Energy bounds for the spin-½ Heisenberg–Ising chain with random bonds

An infinite chain has spins Sₙ of length ½ (ħ = 1). A bond of type A adds 0.5 Sₙ·Sₙ₊₁ to H, and one of type B adds SᶻₙSᶻₙ₊₁. Each bond is independently A with probability 1/4. Bound the ground-state energy per site, e.

Bounds are rounded outwards (lower ones down, upper ones up). Gaps come from the printed bounds.

Share each term equally among the windows of three spins that hold it. H is the sum of the windows' operators, so e is at least the mean of their lowest levels.

bonds | frequency | operator | lowest level
AA | 1/16 | 0.25 S₁·S₂ + 0.25 S₂·S₃ | −0.25
AB | 3/16 | 0.25 S₁·S₂ + 0.5 Sᶻ₂Sᶻ₃ | −(1 + 2√2)/16 ≈ −0.2393
BA | 3/16 | 0.5 Sᶻ₁Sᶻ₂ + 0.25 S₂·S₃ | −(1 + 2√2)/16 ≈ −0.2393
BB | 9/16 | 0.5 Sᶻ₁Sᶻ₂ + 0.5 Sᶻ₂Sᶻ₃ | −0.25

So e ≥ −0.2460.

On four spins equal shares give −0.2447. Shares may depend on the word, if they still add up along the chain. These optimized and rounded ones do better:

bonds | frequency | operator | lowest level
AAA | 1/64 | 0.1 S₁·S₂ + 0.3 S₂·S₃ + 0.1 S₃·S₄ | −(5 + 2√7)/40 ≈ −0.2573
AAB | 3/64 | 0.1 S₁·S₂ + 0.2 S₂·S₃ + 0.2 Sᶻ₃Sᶻ₄ | −0.1875
ABA | 3/64 | 0.2 S₁·S₂ + 0.6 Sᶻ₂Sᶻ₃ + 0.2 S₃·S₄ | −0.35
ABB | 9/64 | 0.2 S₁·S₂ + 0.8 Sᶻ₂Sᶻ₃ | −(1 + 2√5)/20 ≈ −0.2736
BAA | 3/64 | 0.2 Sᶻ₁Sᶻ₂ + 0.2 S₂·S₃ + 0.1 S₃·S₄ | −0.1875
BAB | 9/64 | 0.2 Sᶻ₁Sᶻ₂ + 0.1 S₂·S₃ + 0.2 Sᶻ₃Sᶻ₄ | −(1 + 2√5)/40 ≈ −0.1368
BBA | 9/64 | 0.8 Sᶻ₂Sᶻ₃ + 0.2 S₃·S₄ | −(1 + 2√5)/20 ≈ −0.2736
BBB | 27/64 | Sᶻ₂Sᶻ₃ | −0.25

So e ≥ −0.2397.

From above, cut the chain into blocks in symmetrized ground states, so that cut bonds average to zero. For example, open blocks have ground energies −0.375 for A, −0.250 for B, −0.808 for AAA, −0.703 for AAB, −0.809 for ABA, −0.729 for ABB, −0.684 for BAB and −0.750 for BBB. Cuts chosen from left to right, each after seeing the bonds of the longest allowed block and the next bond, give e ≤ −0.140 for blocks of up to 2 spins, −0.184 for 4, −0.200 for 6, −0.209 for 8 and −0.214 for 10.

In the optimized lower bounds below, each window may pass to the next any operator on their common spins, which can beat the shares printed above. A gap is the distance to −0.214, as a fraction of |e| ≈ 0.214.

spins | words | equal shares | gap | optimized | gap | time
3 | 4 | −0.2460 | 15% | −0.2460 | 15% | 0.1 s
4 | 8 | −0.2447 | 14% | −0.238 | 11% | 0.5 s
5 | 16 | −0.242 | 13% | −0.237 | 11% | 2 s
6 | 32 | −0.241 | 13% | −0.236 | 10% | 14 s

Hence −0.236 ≤ e ≤ −0.214. The lower bound comes from the optimized windows of six spins in this table, by a separate certificate that is not printed. As an uncertified estimate, a matrix-product state on a typical sample of 1500 bonds has −0.235 per site.